Young-diagram inequalities for the SU(3) ladder with columnar dimerization

For each n ∈ ℤ, the sites aₙ, bₙ, cₙ and dₙ have three states (colours), P swaps two sites, and

H = Σₙ [2 [P(aₙ, cₙ) + P(bₙ, dₙ)] + 3 [P(cₙ, aₙ₊₁) + P(dₙ, bₙ₊₁)] − P(aₙ, bₙ) − P(cₙ, dₙ)].

Bound the ground-state energy per cell, e, in exact rationals.

Bounds and percentage ranges are rounded outwards (lower ends down, upper ends up), but values after ≈ are rounded to the nearest. The gap and percentages come from the printed bounds.

Averaged over n, let x = ⟨P(aₙ, cₙ) + P(bₙ, dₙ)⟩/2, y = ⟨P(cₙ, aₙ₊₁) + P(dₙ, bₙ₊₁)⟩/2 and z = ⟨P(aₙ, bₙ) + P(cₙ, dₙ)⟩/2, so that e = 4x + 6y − 2z. A block here is two groups of sites, with one coupling inside each and one between them. The sum P(A) of all swaps in a group equals Σ(column − row) over the boxes of its Young diagram, which has at most three rows and is written by row lengths. The swaps across are P(A; B) = P(A ∪ B) − P(A) − P(B), and α⊗β → γ gives the diagrams of A, B and A ∪ B. A block's lowest level, averaged over its images under the lattice's symmetries, is a linear inequality on the means, and a linear program combines these.

Single bonds give x ≥ −1, y ≥ −1 and z ≤ 1, so e ≥ −4 − 6 − 2 = −12. Such blocks of three, four, five or six gain nothing in x, y and z alone.

Bring in the uncoupled p = ⟨P(aₙ, aₙ₊₁) + P(bₙ, bₙ₊₁) + P(cₙ, cₙ₊₁) + P(dₙ, dₙ₊₁)⟩/4, which must cancel in the end:
- 2P(a₁, a₂; c₁) − P(a₁, a₂) is least for [11]⊗[1] → [111], at 2(−3 + 1) − (−1) = −3, tied with [2]⊗[1] → [21], so 2x + 2y − p ≥ −3.
- P(c₁, a₃; a₂, c₂) is least for [11]⊗[2] → [211], at −2 + 1 − 1 = −2, tied with [2]⊗[11] → [211] and [2]⊗[2] → [22], so y + p ≥ −1.
Then e = 2(2x + 2y − p) + 2(y + p) − 2z ≥ −6 − 2 − 2 = −10. An optimal point is x = −1/2, y = −1, z = 1, p = 0.

All two-group blocks of up to six among seven consecutive sites (ordered a₁, b₁, c₁, d₁, a₂, …), with 11 unknowns, stay at −10. The uncoupled p was picked with hindsight, by trying subsets of the means in this program's certificate.

From above, take products of antisymmetrized blocks. A swap is −1 inside one, and between blocks its mean is the chance of equal colours. Periods of 1, 2 and 3 cells were searched.
- Single sites, repeated every cell: give colour 1 to a₁, b₁ and colour 2 to c₁, d₁. Then x = 0, y = 0 and z = 1, so e ≤ −2.
- Pairs, repeated every two cells: antisymmetrize c₁a₂ in colours {1, 2}, d₁b₂ in colours {1, 2}, c₂a₃ in colours {1, 3} and d₂b₃ in colours {1, 3}. Then x = 1/4, y = −1 and z = 1/2, so e ≤ −6.
- Up to three sites, repeated every three cells: antisymmetrize a₁c₁a₂ in a singlet, b₁d₁b₂ in a singlet, c₂a₃c₃ in a singlet and d₂b₃d₃ in a singlet. Then x = (−4×1 + 2×1/3)/6 = −5/9, y = (−4×1 + 2×1/3)/6 = −5/9 and z = 1/3, so e ≤ −56/9 ≈ −6.2222.

Numerically, weighted clusters of 9 sites certify e ≥ −8.795 (0.3 s for the best cluster tried), and a matrix-product state of bond dimension 32 certifies e ≤ −8.037 (3 s). The gap between the rational bounds −10 and −56/9 is 3.78, about 35% of the best upper bound's depth below the infinite-temperature energy of 8/3. By the numerical bounds, the rational lower bound's own error is 31 to 52% of that gap.

The matrix-product state has x = −0.511, y = −0.788, z = 0.632 and p = 0.084 (uncertified). Its excess over −10, which includes its own error, is the sum of each inequality's slack times its multiplier:

inequality | slack | multiplier | product
2x + 2y − p ≥ −3 | 0.318 | 2 | 0.636
y + p ≥ −1 | 0.296 | 2 | 0.592
z ≤ 1 | 0.368 | 2 | 0.736

These products, from the rounded means, add up to 1.964.